Do 5pσ and 5gσ cross in KF²⁷⁺?

An electron in ℝ³ has H = −½Δ − 19/r_A − 9/r_B in atomic units, with A and B fixed R apart. In ξ = (r_A+r_B)/R and η = (r_B−r_A)/R, the level 5pσ has axial angular momentum m = 0, 3 nodes in ξ and one node in η, and 5gσ has m = 0, no node in ξ and 4 nodes in η (the names are those of the united atom). Are their energies E(R) ever equal?

Bounds are rounded outwards (lower ones down, upper ones up). The column "apart by at least" and the percentage come from the printed bounds.

5pσ starts from charge 28's 5p as −392/25 − 143.0R². 4sσ and 5pσ never cross, so at large R they end at −361/32 (n = 4 on A) and −361/50 (n = 5 on A), 5pσ with parabolic numbers n₁ = 3, n₂ = 1. There it is about −361/50 − 9/R + 135/(19R²).
5gσ starts from charge 28's 5g as −392/25 − 3.095R². 1sσ, 2pσ, 3dσ, 4fσ and 5gσ never cross, so at large R they end at −361/2 (n = 1 on A), −361/8 (n = 2 on A), −81/2 (n = 1 on B), −361/18 (n = 3 on A) and −361/32 (n = 4 on A), 5gσ with parabolic numbers n₁ = 0, n₂ = 3. There it is about −361/32 − 9/R − 162/(19R²).
These series put 5pσ lower at small R and 5gσ lower at large R.

With E = −2p²/R², 2r_Ar_B(H−E) is the sum of X = −∂(ξ²−1)∂ + p²(ξ²−1) − 28Rξ on ξ > 1 and Y = −∂(1−η²)∂ + p²(1−η²) − 10Rη on |η| < 1. 5pσ pairs X's fourth eigenvalue α with Y's second β, and 5gσ the lowest with the fifth. As α + β grows with p and vanishes at the level, a level is above a trial energy exactly when its α + β > 0 there. On Laguerre and Legendre series, X and Y are diagonal plus a sum of squares. Dropping the squares beyond a cut gives exact floors under α and β, and zeroing the coefficients beyond it gives ceilings.
At R = 0.2 and p = 0.565, 5pσ has α ≤ −2.6 and β ≤ 2.5, so α + β ≤ −0.1; 5gσ has α ≥ −19.97 and β ≥ 20.18, so α + β ≥ 0.21. So 5pσ < −2(0.565/0.2)² < 5gσ.
At R = 0.3 and p = 0.84, 5pσ has α ≥ −2.68 and β ≥ 2.88, so α + β ≥ 0.2; 5gσ has α ≤ −20.8 and β ≤ 20.5, so α + β ≤ −0.3. So 5gσ < −2(0.84/0.3)² < 5pσ.
Hence they cross between 0.2 and 0.3. At 0.3, cuts at N Laguerre and L Legendre terms give:
N | L | 5gσ | 5pσ | apart by at least | time
5 | 6 | [−16.2, −15.9] | [−19.8, −15.4] | overlap | 10 ms
6 | 6 | [−16.2, −15.9] | [−17.6, −15.4] | overlap | 10 ms
7 | 6 | [−16.16, −15.96] | [−15.82, −15.46] | 0.14 | 10 ms
8 | 8 | [−15.973, −15.972] | [−15.466, −15.465] | 0.506 | 10 ms

Bisecting [0.2, 0.3], with cuts that enclose each level to 1/30 of their difference before rounding:
R | 5pσ | 5gσ | lower | N, L (each the larger of the two levels')
0.25 | [−15.855, −15.854] | [−15.881, −15.880] | 5gσ | 9, 8
0.22 | [−16.09, −16.08] | [−15.84, −15.83] | 5pσ | 9, 7
0.24 | [−15.932, −15.931] | [−15.866, −15.863] | 5pσ | 9, 7
0.245 | [−15.894, −15.892] | [−15.873, −15.871] | 5pσ | 9, 8
0.248 | [−15.8700, −15.8699] | [−15.8770, −15.8768] | 5gσ | 9, 8
0.246 | [−15.886, −15.885] | [−15.874, −15.873] | 5pσ | 9, 8
0.247 | [−15.8777, −15.8776] | [−15.8753, −15.8752] | 5pσ | 9, 8
0.2475 | [−15.8738, −15.8737] | [−15.8761, −15.8760] | 5gσ | 9, 8
A crossing lies in [0.247, 0.2475], a range of 0.20%. The product RE falls as R grows, by the virial theorem, so the energy there is between 0.2475×(−15.874)/0.247 ≥ −15.907 and 0.247×(−15.877)/0.2475 ≤ −15.844, using long cuts for 5pσ's floor at 0.2475 and its ceiling at 0.247.

There, uncertified, 5pσ has kinetic energy 14.0, ⟨ξ⟩ = 3.73 and ⟨η⟩ = −0.23 in its eigenfunctions of X and Y, and 5gσ has 16.3, 6.40 and −0.03, so the slopes differ by 2.3/0.247 ≈ 9.3. Both have m = 0, yet the non-crossing rule fails, because α is a further conserved quantity: about −2.65 for 5pσ and −20.3 for 5gσ.

Since RE falls, on a stretch [x, y] the difference 5pσ − 5gσ is at least (y × 5pσ's floor at y − x × 5gσ's ceiling at x)/y:
on [0.519, 0.6], (0.519×16.6 − 0.6×13.6)/0.6 ≥ 0.759;
on [0.461, 0.519], (0.461×16.4 − 0.519×14)/0.519 ≥ 0.567;
on [0.419, 0.461], (0.419×16.2 − 0.461×14.4)/0.461 ≥ 0.324;
on [0.388, 0.419], (0.388×16.1 − 0.419×14.7)/0.419 ≥ 0.208;
on [0.364, 0.388], (0.364×16.1 − 0.388×14.9)/0.388 ≥ 0.204;
on [0.345, 0.364], (0.345×16 − 0.364×15)/0.364 ≥ 0.164;
on [0.33, 0.345], (0.33×16.03 − 0.345×15.13)/0.345 ≥ 0.203;
on [0.3, 0.308], (0.3×15.97 − 0.308×15.41)/0.308 ≥ 0.145.
With 2 more such stretches, not shown, that excludes a crossing from 0.3 to 0.6.